Sharing out the kinetic energy in H₆⁵⁺ as a piece of the face-centred cubic lattice

Nuclei 1–6, each of charge 1, are fixed at (0,2,2), (1,0,1), (1,1,0), (1,2,1), (2,0,2) and (3,1,2), in units of 2/√2. An electron in ℝ³, at distances r₁, …, r₆ from them, has H = −½Δ − 1/r₁ − … − 1/r₆ in atomic units. How well do fragments of fewer than 6 nuclei bound its ground energy E from below?

Bounds are rounded outwards (lower ones down, upper ones up). Gaps, and the percentages of them closed, come from the printed bounds.

The point group is C₁, and no two sites are equivalent. The distances are
site | to 1 | to 2 | to 3 | to 4 | to 5 | to 6
1 | 0 | 3.46 | 3.46 | 2 | 4 | 4.47
2 | 3.46 | 0 | 2 | 2.83 | 2 | 3.46
3 | 3.46 | 2 | 0 | 2 | 3.46 | 4
4 | 2 | 2.83 | 2 | 0 | 3.46 | 3.46
5 | 4 | 2 | 3.46 | 3.46 | 0 | 2
6 | 4.47 | 3.46 | 4 | 3.46 | 2 | 0

If H is an average of Hamiltonians with charges on fewer sites, E is at least the average of their ground energies, since H's ground state is a trial state for each of these fragments. Single atoms do best with charge 6 each and the weights 1/6, 1/6, 1/6, 1/6, 1/6 and 1/6, which gives E ≥ −18. For more sites, a search with linear programs picks weights, and charges in steps of 0.5. Beyond pairs it skips some sets of sites, favouring the most spread out. Pairs are certified in spheroidal coordinates, larger fragments by Birman–Schwinger.

With nearest-neighbour pairs:
−½Δ − 3/r₁ − 3/r₄ (sites 2 apart) ≥ −6.108, weight 1/3
−½Δ − 3/r₂ − 3/r₃ (sites 2 apart) ≥ −6.108, weight 1/3
−½Δ − 3/r₅ − 3/r₆ (sites 2 apart) ≥ −6.108, weight 1/3
The charges add up: (1/3)(3) = 1 on {1}; (1/3)(3) = 1 on {2}; (1/3)(3) = 1 on {3}; (1/3)(3) = 1 on {4}; (1/3)(3) = 1 on {5}; (1/3)(3) = 1 on {6}. So E ≥ −(1/3)(6.108) − (1/3)(6.108) − (1/3)(6.108) ≥ −6.108.

With all pairs:
−½Δ − 3/r₁ − 3/r₂ (sites 3.46 apart) ≥ −5.371, weight 1/3
−½Δ − 3/r₃ − 3/r₆ (sites 4 apart) ≥ −5.252, weight 1/3
−½Δ − 3/r₄ − 3/r₅ (sites 3.46 apart) ≥ −5.371, weight 1/3
The charges add up: (1/3)(3) = 1 on {1}; (1/3)(3) = 1 on {2}; (1/3)(3) = 1 on {3}; (1/3)(3) = 1 on {4}; (1/3)(3) = 1 on {5}; (1/3)(3) = 1 on {6}. So E ≥ −(1/3)(5.371) − (1/3)(5.252) − (1/3)(5.371) ≥ −5.332.

With triples:
−½Δ − 2/r₁ − 2/r₃ − 2/r₅ (sites 3.46, 4, 3.46 apart) ≥ −3.194, weight 1/2
−½Δ − 2/r₂ − 2/r₄ − 2/r₆ (sites 2.83, 3.46, 3.46 apart) ≥ −3.377, weight 1/2
The charges add up: (1/2)(2) = 1 on {1}; (1/2)(2) = 1 on {2}; (1/2)(2) = 1 on {3}; (1/2)(2) = 1 on {4}; (1/2)(2) = 1 on {5}; (1/2)(2) = 1 on {6}. So E ≥ −(1/2)(3.194) − (1/2)(3.377) ≥ −3.286.

With quadruples allowed, the search finds nothing better than −3.286.

All 6 nuclei together, with 8 Sturmian shells each, give −2.677 ≤ E ≤ −2.656 in 1.7 s. Gaps are measured from −2.656.
fragments | site sets tried | lower | gap/(−E) | previous gap closed | added time
atoms | 6 | −18 | 578% | – | –
nearest-neighbour pairs | 5 | −6.108 | 130% | 78% | 90 ms
all pairs | 15 | −5.332 | 101% | 22% | 0.2 s
triples | 9 | −3.286 | 24% | 76% | 11 s
quadruples | 6 | −3.286 | 24% | 0% | 24 s

By weight, the chosen pairs are 3.64 apart, against 3.07 over all 15 pairs. Searching again without one pair takes −5.332 to −5.371 for {3,6}, −5.361 for {1,2} and −5.361 for {4,5}. The pair bound lets each fragment choose its own state, with these uncertified moments:
state | ⟨−½Δ⟩ | ⟨1/r⟩ at 1 | ⟨1/r⟩ at 2 | ⟨1/r⟩ at 3 | ⟨1/r⟩ at 4 | ⟨1/r⟩ at 5 | ⟨1/r⟩ at 6
{1,2}, charges 3, 3 | 4.48 | 1.64 | 1.64 | – | – | – | –
{3,6}, charges 3, 3 | 4.49 | – | – | 1.62 | – | – | 1.62
{4,5}, charges 3, 3 | 4.48 | – | – | – | 1.64 | 1.64 | –
all 6 | 0.55 | 0.382 | 0.708 | 0.637 | 0.638 | 0.503 | 0.349
On average they pay 4.48 of kinetic energy for 9.81 of attraction, where the real state pays 0.55 for 3.2.

The nuclei repel by at least 5.309, so the −5.332 from all pairs, unlike the atoms' bound, puts this geometry above −0.5, the energy of hydrogen and 5 distant bare nuclei.